The 4fδ level of BHe⁶⁺ at R = 6 bohr

An electron in ℝ³ has H = −½Δ − 5/r_A − 2/r_B in atomic units, with A and B fixed 6 apart. In ξ = (r_A+r_B)/6 and η = (r_B−r_A)/6, 4fδ has axial angular momentum m = 2, no node in ξ and one node in η. We enclose the 4fδ eigenvalue E.

Bounds are rounded outwards (lower ones down, upper ones up). Gaps and percentages come from the printed numbers, unless stated otherwise.

At R = 0 the level is the 4f state of charge 7, at −49/32. 3dδ and 4fδ never cross, so at large R they end at −25/18 (n = 3 on A) and −25/32 (n = 4 on A), 4fδ with parabolic numbers n₁ = 0, n₂ = 1.

With E = −(1/18)p², 2r_Ar_B(H−E) splits into
X = −∂(ξ²−1)∂ + 4/(ξ²−1) + p²(ξ²−1) − 42ξ on ξ > 1 and Y = −∂(1−η²)∂ + 4/(1−η²) + p²(1−η²) − 18η on |η| < 1.
Let α be X's lowest eigenvalue, and β Y's second. Both grow with p, and they cancel at the p of 4fδ. So any p and λ with α ≥ λ ≥ −β prove E ≥ −(1/18)p², and the reverse inequalities prove the reverse.

For a lower bound take p = 4.6 and λ = −26.3, and put ν = 42/2p = 105/23 and x = 9.2(ξ−1). Expand in Laguerre functions, f = x e^(−x/2) Σ cₖLₖ⁽²⁾(x), whose squared norms go as the binomials C(k+2,2). X is the diagonal 18.4(k+3/2) − ν(ν−1) − 42, plus D†D with D = x d/dx + x/2 − 82/23, minus 18.4/(x+18.4). D†D is a sum of squares that link neighbouring k. The last term is −1 plus more squares, since f²x/(x+18.4) is the minimum of (f−d)² + xd²/18.4 over a second series d with coefficients dₖ. Dropping the squares that reach k ≥ 2 can only lower X + 26.3. It leaves a diagonal tail ≥ 31.4 and this form, exact in the proof and rounded here:
−5.376c₀² + 39.07c₁² + (2.565c₀ + 3c₁)² + (c₀ − d₀)² + 3(c₁ − d₁)² + 0.1630(d₀ − d₁)².
Gaussian elimination, here and below on the exact form, gives the pivots 1.16 (d₀), 1.34 (c₀), 3.13 (d₁), 5.48 (c₁). Each negative one counts an eigenvalue under λ, and with no negative pivot, α ≥ −26.3.

On series Σ (2l+1)uₗPₗ⁽²⁾(η) of associated Legendre functions, Y − 26.3 has the form Σ C(l+2,4)[(2l+1)(l²+l−44.3)uₗ² + 18(l+3)(uₗ−uₗ₊₁)² + 21.16(l+3)(l+4)(uₗ−uₗ₊₂)²/(2l+3)]. Dropping the squares that reach l ≥ 9 leaves a tail ≥ 45.7 and this symmetric 7×7 band matrix:
l | diagonal | to l+1 | to l+2 | pivot
2 | −10.81 | −90 | −90.69 | −10.8
3 | −6.767 | −540 | −493.7 | 742
4 | 856.0 | −1890 | −1616 | 1554
5 | 6020 | −5040 | −4102 | 3728
6 | 24790 | −11340 | −8887 | 10500
7 | 60235 | −22680 | – | 21758
8 | 130456 | – | – | 54228
With one negative pivot, β ≥ 26.3 and E ≥ −(1/18)(4.6)² ≥ −1.176.

For an upper bound keep every square, but set the coefficients with k ≥ 2 or l ≥ 9 to zero, which can only raise α and β. At p = 4.55, λ = −26.4 and ν = 60/13, X + 26.4 gives
−5.986c₀² + 36.64c₁² + (2.615c₀ + 3c₁)² + 3(1.615c₁)² + (c₀ − d₀)² + 3(c₁ − d₁)² + 0.1648(d₀ − d₁)² + 0.6593d₁²,
which is about −1.9 at (d₀, c₀, d₁, c₁) = (5, 6, 0, −1), so α < −26.4. Y − 26.4 gives Σ C(l+2,4)[(2l+1)(l²+l−44.4)uₗ² + 18(l+3)(uₗ−uₗ₊₁)² + 20.7025(l+3)(l+4)(uₗ−uₗ₊₂)²/(2l+3)]:
l | diagonal | to l+1 | to l+2 | pivot
2 | −13.28 | −90 | −88.73 | −13.3
3 | −20.94 | −540 | −483.1 | 589
4 | 805.6 | −1890 | −1581 | 1392
5 | 5882 | −5040 | −4013 | 3056
6 | 24472 | −11340 | −8695 | 6044
7 | 76836 | −22680 | – | 651
8 | 201691 | – | – | −4.04×10⁶
With 2 negative pivots, β < 26.4 and E < −1.150.

Keeping N Laguerre and L Legendre terms, and tuning p, gives these bounds on E. The spreads are the distances between the two bounds on α, and on β, at the true p.
N | L | α spread | β spread | lower | upper | gap/(−E) | time
0 | 0 | – | – | −4.24 | none | – | 7 ms
2 | 3 | 0.2 | 18 | −2.15 | −1.06 | 94% | 10 ms
2 | 5 | 0.2 | 5 | −1.33 | −1.14 | 16% | 20 ms
2 | 7 | 0.2 | 0.2 | −1.167 | −1.155 | 1.0% | 9 ms
3 | 9 | 0.0003 | 0.002 | −1.156777 | −1.156715 | 0.0054% | 9 ms
4 | 11 | 2×10⁻⁷ | 6×10⁻⁶ | −1.15672041 | −1.15672021 | 1.7×10⁻⁵% | 30 ms
4 | 13 | 2×10⁻⁷ | 1×10⁻⁸ | −1.1567202293 | −1.1567202241 | 4.5×10⁻⁷% | 9 ms
The first row, with no squares, solves 6p + 21/p − 441/p² = 49. With long cuts but one whole group of squares omitted, the bound is −2.27 without p²(1−η²) (96% too low), −1.95 without 18(1−η) (69% too low), −1.31 without D†D (13% too low) and −1.1618 without the differences of the dₖ (0.44% too low).

Uncertified, the eigenfunctions of X and Y for 4fδ have ⟨ξ⟩ = 1.436, ⟨ξ²⟩ = 2.120, ⟨η⟩ = 0.279 and ⟨η²⟩ = 0.244. So ⟨1/r_A⟩ = (1/3)(1.436 + 0.279)/(2.120 − 0.244) = 0.305, ⟨1/r_B⟩ = (1/3)(1.436 − 0.279)/(2.120 − 0.244) = 0.206. Their unrounded values give ⟨−½Δ⟩ = 0.777 and, by the virial theorem, dE/dR = 0.063.

Going through the united atom's n = 4 shell, cuts that reach a gap of 0.01% before rounding give:
level | ξ, η nodes | p | N | L | E
4sσ | 3, 0 | 4.2 | 5 | 8 | [−0.99171, −0.99161]
4pσ | 2, 1 | 4.3 | 5 | 10 | [−1.0467, −1.0466]
4pπ | 2, 0 | 4.3 | 5 | 8 | [−1.0152, −1.0150]
4dσ | 1, 2 | 4.7 | 4 | 11 | [−1.2106, −1.2104]
4dπ | 1, 1 | 4.4 | 4 | 10 | [−1.0920, −1.0919]
4dδ | 1, 0 | 4.3 | 4 | 8 | [−1.0457, −1.0456]
4fσ | 0, 3 | 5.8 | 3 | 12 | [−1.8775, −1.8773]
4fπ | 0, 2 | 5.0 | 3 | 10 | [−1.3621, −1.3619]
4fδ | 0, 1 | 4.6 | 3 | 9 | [−1.1568, −1.1567]
4fφ | 0, 0 | 4.4 | 3 | 8 | [−1.0856, −1.0855]
This proves 4fσ < 4fπ < 4dσ < 4fδ < 4dπ < 4fφ < 4pσ < 4dδ < 4pπ < 4sσ.